Ising model on the tetragonal hyperhoneycomb net, with J₁, J₁′, W and h

The infinite tetragonal hyperhoneycomb net has sites (0,1,−1), (0,0,0), (0,0,2), (1,0,3), repeated with periods (2,0,0), (0,2,0) and (1,1,6), with metric R² = 3x² + 3y² + z². Each site has a spin σ = ±1, and H = Σ J σᵢσⱼ + Σ W σᵢσⱼσₖ − Σ h σᵢ, counting each pair once, with couplings labelled by symmetry class. W acts on every image of the triangle (0,1,−1), (0,0,0), (0,0,2) (2 per site).

class | R² | example | pairs per site
1 | 4 | (0,1,−1) to (0,0,0), Δz = ±1 | 1
1′ | 4 | (0,0,0) to (0,0,2), Δz = ±2 | 1/2

Bound the ground-state energy per site, E₀, for (J₁, J₁′, W, h) = (3, −1, 1, 5), (3, −1, −1, 1) and (3, 2, −1, 1).

With spatial averages M = ⟨σ⟩, C = ⟨σᵢσⱼ⟩ and T = ⟨σᵢσⱼσₖ⟩, the energy per site is E = J₁C₁ + (1/2)J₁′C₁′ + 2WT − hM. An inequality that holds in every state of a small cluster can be averaged over all the cluster's symmetry images. That makes it a linear constraint on these moments in any configuration, periodic or not. Below, a, b, c, … are the values on a cluster's sites, in order, and brackets give the classes of their pairs. Each step adds a constraint that the last optimum violates, and minimizes E again. The steps were picked from a wider search, with the final certificate known.

For (3, −1, 1, 5), E = −5M + 3C₁ − (1/2)C₁′ + 2T. Term by term, E ≥ −21/2 at the moments (M, C₁, C₁′, T) = (1, −1, 1, −1).
On the pair a (0,1,−1), b (0,0,0) [in class 1], L₁ = ⟨(1−a)(1−b)⟩ = 1 − 2M + C₁ ≥ 0. It was −2 at the last optimum; now linear programming gives E ≥ −11/2 at (0, −1, 1, −1).
On the triangle a (0,1,−1), b (0,0,0), c (0,0,2) [bc in class 1′; abc in T], ⟨(1−a)(1−b)(1+c) + (1−a)(1+b)(1−c)⟩ = 2 − 2M − 2C₁′ + 2T, so L₂ = 1 − M − C₁′ + T ≥ 0. It was −1; now E ≥ −5 at (0, −1, 0, −1).
On (0,1,−1), (0,0,0), (0,0,2) [ab in class 1; abc in T], ⟨(1−a)(1−b)(1+c) + (1+a)(1+b)(1+c)⟩ = 2 + 2M + 2C₁ + 2T, so L₃ = 1 + M + C₁ + T ≥ 0. It was −1; now E ≥ −9/2 at (1/3, −1/3, −1/3, −1).
The certificate is E + 9/2 = (5/2)L₁ + (1/2)L₂ + (1/2)L₃ + (1 + T), in which no term is negative. From above, a search of periodic cells suggests σ = −1 only where z ≡ 0, 5 mod 9 (12-site cell). Per cell 8 of 12 and 4 of 6 pairs are antiparallel, which matches the optimum, so E₀ = −9/2.
Relative to the ordering energy (a uniformly random configuration’s energy minus this one’s), 9/2, the gap went 133%, 22%, 11%, 0, and dropping one constraint reopens it to 111% (L₁), 15% (L₂) or 11% (L₃). For general couplings the multipliers are (2J₁ + J₁′ + 2h)/6 on L₁, −J₁′/2 on L₂, (4J₁ − J₁′ − 2h)/6 on L₃ and (2J₁′ + 6W + h − 2J₁)/3 on (1 + T). Varying h alone, the proof holds for 2 ≤ h ≤ 13/2. Below 2 the structure is beaten by σ = −1 only where z ≡ 0 mod 2 (4-site cell), with moments (0, −1, 1, 0).

For (3, −1, −1, 1), E = −M + 3C₁ − (1/2)C₁′ − 2T. With L₁ to L₃, E ≥ −11/2 at (0, −1, 1, 1).
On the sites of L₃, ⟨(1−a)(1−b)(1−c) + (1+a)(1+b)(1−c)⟩ = 2 − 2M + 2C₁ − 2T, so L₄ = 1 − M + C₁ − T ≥ 0. It was −1; now E ≥ −9/2 at (−1, −1, 1, 1).
On the sites of L₁, L₅ = ⟨(1+a)(1+b)⟩ = 1 + 2M + C₁ ≥ 0. It was −2; now E ≥ −7/2 at (0, −1, 1, 0).
The certificate is E + 7/2 = 2L₄ + (1/2)L₅ + (1/2)(1 + C₁) + (1/2)(1 − C₁′). Take σ = −1 only where z ≡ 0 mod 2 (4-site cell). Per cell 4 of 4 and 0 of 2 pairs are antiparallel, which matches the optimum, so E₀ = −7/2.
Relative to the ordering energy, 7/2, the gap went 57%, 29%, 0, and dropping one constraint reopens it to 57% (L₄) or 29% (L₅). As M = (1/2)L₅ − (1/2)(1 + C₁), any configuration within ε of E₀ has −ε ≤ M ≤ ε.

For (3, 2, −1, 1), E = −M + 3C₁ + C₁′ − 2T. With L₁ to L₅, E ≥ −4 at (0, −1, −1, 0).
The certificate is E + 4 = 2L₄ + (1/2)L₅ + (1/2)(1 + C₁) + (1 + C₁′). Take σ = −1 only where z ≡ 0 mod 3 (4-site cell). Per cell 4 of 4 and 2 of 2 pairs are antiparallel, which matches the optimum, so E₀ = −4.
Relative to the ordering energy, 4, dropping one constraint reopens the gap to 50% (L₄) or 25% (L₅). For general couplings the multipliers are −2W on L₄, (−2W − h)/2 on L₅, (2J₁ + 6W + h)/2 on (1 + C₁) and J₁′/2 on (1 + C₁′). Varying h alone, the proof holds for 0 ≤ h ≤ 2.

The searches whose results were kept took 0.02 s, with candidate clusters and inequalities already listed.